A lower bound from overlapping impurity models for an acyclic C₁₃H₁₅ non-Kekulé triradical in the Hubbard model

The molecule is C₁₃H₁₅, with the SMILES [CH2]C=C(C=C(C=C)C([CH2])=C)C([CH2])=C. Its 13 carbons, numbered in that order, have one π orbital each, and the 12 bonds are 1–2–…–7, 8–9, 11–12, 3–11, 5–8, 8–10 and 11–13. The Hamiltonian is H = −t Σ hᵢⱼ + U Σ nᵢ↑nᵢ↓, where hᵢⱼ = Σσ (c†ᵢσ cⱼσ + h.c.) hops along a bond. Here t = 1 and U = 2, so energies are in units of t.

We bound E₀, the lowest energy of this finite lattice model with 13 π electrons, by writing H as small impurity models plus free electrons.

Bounds are rounded outwards (lower ones down, upper ones up). Gaps and their percentages come from the printed numbers.

The Hückel levels are ±2.222, ±1.902, ±1.240, ±1.176, ±0.726 and 0 (three times), so 13 free electrons leave an open shell, with three in the three orbitals at 0. The best determinant found, with Sᶻ = 3/2, gives −9.022 and a matrix-product state of bond dimension 320 gives E₀ ≤ −9.701. The difference, 0.679, serves as the correlation energy.

Let P be the spin-summed density matrix of free electrons at a temperature τ. For τ = 0.5, the best of seven tried for single atoms, the chemical potential is 0.00 and the occupations, each rounded from its full value, are 1.98, 1.96, 1.85, 1.83, 1.62, 1.00 (×3), 0.38, 0.17, 0.15, 0.04 and 0.02. In P, atom i is tied to just one other orbital, its bath fᵢ ∝ Σ Pᵢⱼcⱼ over j ≠ i. Since 2n↑n↓ = (n − 1)² + (n − 1), we take from H, for each atom, the two-orbital piece (nᵢ − 1)² − vΣσ(c†ᵢσfᵢσ + h.c.), with fᵢ normalized. What remains has no interaction, and the lowest energies of all the parts add up to a lower bound, although the fᵢ overlap. A piece's lowest energy is 0.5 − √(0.25 + 4v²). Below, fᵢ is row i of 100P, rounded and without its smallest entries, for the first of the equivalent atoms; v is tuned; and the slack is the piece's mean in the symmetry-averaged trial state less its bound.

atoms | fᵢ ∝ | v | energy ≥ | slack
1, 7 | 67c₂ − 10c₄ − 7c₁₁ | 0.29 | −0.2658 | 0.071
2, 6 | 67c₁ + 49c₃ − 7c₅ − 7c₁₂ − 7c₁₃ | 0.74 | −1.0622 | 0.055
3, 5 | 52c₄ + 49c₂ + 41c₁₁ − 7c₆ − 6c₈ | 0.44 | −0.5122 | 0.131
4 | 52c₃ + 52c₅ − 10c₁ − 10c₇ − 8c₉ − 8c₁₀ − 8c₁₂ − 8c₁₃ | 0.52 | −0.6540 | 0.066
8, 11 | 57c₉ + 57c₁₀ + 41c₅ − 7c₇ − 6c₃ | 1.07 | −1.6977 | 0.080
9, 10, 12, 13 | 57c₈ − 8c₄ − 7c₆ | 0.23 | −0.1795 | 0.106

The 13 pieces add up to at least −8.4478. H's one-body matrix less theirs has eigenvalues e = ±0.8492, ±0.3838, ±0.0175, ±0.0165, ±0.0007 and 0 (three times), and the remainder is Σ e(n − 1) over those orbitals. With 13 electrons Σ e(n − 1) is at least −2.536, so E₀ ≥ −2.536 − 8.4478 = −10.9838. The 13 pieces' slacks add up to 1.164, which is 91% of the 1.2828 between this and the upper bound.

With P unrounded, τ sets how far the baths reach. A piece can also be a bond with its baths (orthogonalized to it and each other), any one-body terms and tuned shares of U. Each bound is found and verified in about 0.09 s for atoms and 0.3 s for bonds, and gaps are shares of the correlation energy.

τ | neighbours' share of Σ Pᵢⱼ², i ≠ j | E₀ ≥ from 13 atoms | gap | E₀ ≥ from 12 bonds | gap
0.1 | 93% | −11.042 | 197% | −10.200 | 73%
0.2 | 93% | −11.018 | 194% | −10.179 | 70%
0.3 | 95% | −10.979 | 188% | −10.142 | 65%
0.5 | 97% | −10.976 | 188% | −10.088 | 57%
0.7 | 99% | −11.052 | 199% | −10.071 | 54%
1 | 99% | −11.178 | 218% | −10.093 | 58%
2 | >99.9% | −11.359 | 244% | −10.210 | 75%

At τ = 0.7, the 15 connected triples with their baths (up to six orbitals, 15 s) give E₀ ≥ −9.882, a gap of 27%. Without baths, the bounds and gaps are −14.531 (711%) for atoms, −12.794 (456%) for bonds, −11.332 (240%) for triples and −10.382 (100%) for connected sets of four. At best, −9.882 ≤ E₀ ≤ −9.701. At other U, the best of those temperatures give:

U | best determinant | E₀ ≤ | τ | E₀ ≥ from atoms | gap | τ | E₀ ≥ from bonds | gap
0.5 | −13.086 | −13.137 | 0.1 | −13.528 | 767% | 0.3 | −13.231 | 184%
1 | −11.669 | −11.869 | 0.2 | −12.595 | 363% | 0.5 | −12.071 | 101%
4 | −5.543 | −6.687 | 0.7 | −8.469 | 156% | 1 | −7.194 | 44%
8 | −2.941 | −3.842 | 2 | −5.409 | 174% | 2 | −4.273 | 48%